Which of these steps are valid? Checking proposed lower bounds for the ³P° energy of Zn²⁴⁺

In Zn²⁴⁺, N = 6 electrons move around a fixed nucleus of charge Z = 30. In atomic units their nonrelativistic Hamiltonian is H = Σ h_i + Σ 1/r_ij, with h = −½∇² − Z/r and the second sum over the 15 pairs. We bound E, the lowest energy with total spin S = 1, orbital angular momentum L = 1 and odd parity, in the continuum and not just in a basis set. H conserves those and the z components of S and L, so we fix them all. States and levels of H always mean those of this sector. Working is shown rounded, but the final bounds have been verified in interval arithmetic from the exact integrals. Bounds on E are rounded outwards, and other bounds may be too. Some working uses unrounded values, so its last digits may not match, and a number printed as zero may only be small.

Shells and pairs
The levels of h are −Z²/2n², which is −450 for the K shell (1s) and −112.5 for the L shell (2s and 2p). Call everything orthogonal to them external, or X. There h ≥ −Z²/18 = −50.0. The lowest occupation of the shells is K²L⁴, with a one-electron energy of −(3/2)Z² = −1350. Its only ³P° term comes from the configuration 1s² 2s 2p³. Call it Φ. Here are the hydrogenic pair states, with the mean number of pairs that Φ has in each.
pair | number | ⟨r₁₂⟩ | ⟨1/r₁₂⟩
1s² ¹S | 1 | 0.07292 | 18.75
1s2s ¹S | 1/2 | 0.2057 | 6.955
1s2s ³S | 3/2 | 0.2087 | 5.638
1s2p ¹P° | 3/2 | 0.1703 | 7.796
1s2p ³P° | 9/2 | 0.1794 | 6.772
2s² ¹S | 0 | 0.2822 | 4.512
2s2p ¹P° | 1/2 | 0.2242 | 5.742
2s2p ³P° | 5/2 | 0.2969 | 3.984
2p² ¹S | 2/3 | 0.2277 | 6.504
2p² ³P | 3/2 | 0.2406 | 4.922
2p² ¹D | 5/6 | 0.2355 | 5.555
The pairs 2s² ¹S and 2p² ¹S have the same symmetry. The element between them is 0.06292 for r₁₂.

The upper bound
Summed over the pairs, the repulsion is 18.75 + (1/2)·6.955 + (3/2)·5.638 + (3/2)·7.796 + (9/2)·6.772 + (1/2)·5.742 + (5/2)·3.984 + (2/3)·6.504 + (3/2)·4.922 + (5/6)·5.555 = 102.0, so the hydrogenic state has the energy −1248.0. With Z − q in place of Z in its orbitals, it has −(3/2)(Z² − q²) + 3.401(Z − q). That is least at q = 1.13, and gives E ≤ −1249.8. Hydrogenic orbitals with the separate charges 29.6 for 1s, 28.5 for 2s and 27.3 for 2p, made orthogonal in order of n, give E ≤ −1251.3.

A valid lower bound to start from
Bazley's inequality says that 1/r₁₂ ≥ Π(Π r₁₂ Π)⁻¹Π for any projector Π on pair states. For each pair we may choose Π according to where the other electrons are, since that commutes with everything that acts on the pair. Take Π to project on the KK, KL or LL pair states, whichever makes the number of K electrons 2. The resulting Hamiltonian conserves the occupation of the shells. With two K electrons, each pair within the K and L shells keeps a repulsion of 1/⟨r₁₂⟩. The exception is 2s² ¹S with 2p² ¹S, whose 2 × 2 matrix has to be inverted. That gives them 3.777 and 4.679, with −1.044 between them. All other pairs keep nothing.

Φ keeps a repulsion of 13.71 + (1/2)·4.862 + (3/2)·4.791 + (3/2)·5.873 + (9/2)·5.575 + (1/2)·4.460 + (5/2)·3.368 + (2/3)·4.679 + (3/2)·4.156 + (5/6)·4.247 = 80.8, which gives an energy of −1269.2. Each other occupation that occurs in the sector has a floor under its energy.
occupation | one-electron energy ≥ | lowest term | repulsion kept | floor
K²L³X | −1287.5 | 1s² 2s² 2p with 1s² 2p³ ²P° | 55.2 | −1232.3
K²L²X² | −1225.0 | 1s² 2s² with 1s² 2p² ¹S | 36.5 | −1188.5
Of the remaining occupations that symmetry doesn't rule out, K²LX³ has the lowest floor, −1139.2.
So −1269.3 ≤ E ≤ −1251.3. Here, as exercises, are some proposals for other steps that a proof might take. We set them knowing the answers, and any of them may be wrong on purpose. An operator inequality has to hold in every state, so one test function can refute it, but only an argument can confirm it.

Proposal 1
The same floors, taken over all terms, show that the ground-state energy of Zn²⁵⁺ is at least −1182.4. One more electron has h ≥ −450, and its repulsion is positive, so E ≥ −1632.4.
Check: For each position of the last electron, the state is antisymmetric in the other five, so their bound applies. So the step is valid. But it forgets the Pauli principle between the last electron and the others, and puts it in the full K shell, which costs (3/8)Z² = 337.5.

Proposal 2
Suppose that an outer electron feels the screening potential 5/(r + 0.05). Make its levels exactly solvable, with 5/(r + 0.05) ≥ 2/r − 0.06/r².
Check: Multiplied by r²(r + 0.05), this says that 3.00r² − 0.0400r + 0.00300 ≥ 0. That needs 0.0400 to be at most 2√(3.00·0.00300) = 0.190. So the step is valid. The last term lowers (l + ½)² by 0.12, to 2.13 for l = 1. So the 2p level is at least −(30 − 2)²/2(0.5 + √2.13)², or −103.

Proposal 3
For the pair state ψ = 1s2s ¹S, use 1/r₁₂ ≥ w|ψ⟩⟨ψ| with w = ⟨r₁₂⟩/⟨r₁₂²⟩.
Check: Here w = 0.2057/0.05000 = 4.11. The sharpest test is the function f = r₁₂ψ, for which the left side is ⟨f|1/r₁₂|f⟩ = ⟨r₁₂⟩ = 0.206 and the right side is w⟨r₁₂⟩² = 0.174. So the step is valid, and follows from Bazley's inequality, which keeps 1/0.2057 = 4.86.

Proposal 4
Replace the repulsion by a simpler function, with 1/r₁₂ ≥ 9.3 − 23r₁₂.
Check: The function 1/r + 23r is least at r = 1/√23 = 0.209, where it is 9.59. That has to be at least 9.3, so the step is valid. Summed over the pairs of Φ, the right side has the mean 15·9.3 − 23·3.11 = 67.9, against the 80.8 that Bazley's inequality keeps.

Proposal 5
Use a mean field. Let σ be 1/2 of the spherically averaged density of Φ, and U its potential. Since Coulomb energies are positive, Σ 1/r_ij ≥ Σ U(r_i) − ½∫σU.
Check: The whole density has the classical energy J = 135. So in Φ the right side has the mean (2·1/2 − 1/4)J = 101, and the left side 102. That looks fine. But put one electron at the nucleus, where U = 45.0, and the others far away and far apart. The left side tends to 0, and the right side to 45.0 − 33.8 = 11.2. So the step is false. The positive quantity includes each electron's energy with itself, which is infinite for a point. Onsager's repair spreads each electron over a sphere of radius a, averages U over it, and subtracts N/2a.

Proposal 6
Use Temple's inequality, E ≥ μ − σ²/(β − μ), where μ and σ² are the mean and variance of H in Φ. For the second level β, take μ plus the one-electron energy needed to reach K²L³X.
Check: Here μ = −1248.0 and σ² = 720. With β = −1185.5, the formula gives −1259.5. The inequality needs β to be above μ, and no higher than the true second level. This β assumes that an excited state has as much repulsion as Φ. But the matrix of H on Φ and the hydrogenic 1s² 2s 2p² 3p states of the same term has a second eigenvalue of −1200.7, and the true second level can only be lower. So the step is false. What we have proved is that H is at least −1232.4 on the sector's states orthogonal to Φ, so by the min-max principle its second level is at least that. With that β, Temple's inequality gives E ≥ −1294.1.

Proposal 7
Carry our bound over to the same term of Rb³¹⁺ by scaling, which gives −1269.3·(37/30)² = −1930.8.
Check: With lengths in units of 1/Z, H/Z² is a fixed one-electron operator plus 1/Z times the repulsion. So E/Z² can only fall as Z rises, and a lower bound on it carries over to smaller charges only. A trial state for Rb³¹⁺, with the charges 36.6 for 1s, 35.4 for 2s and 34.3 for 2p, made orthogonal in order of n, has the energy −1931.0. So the step is false.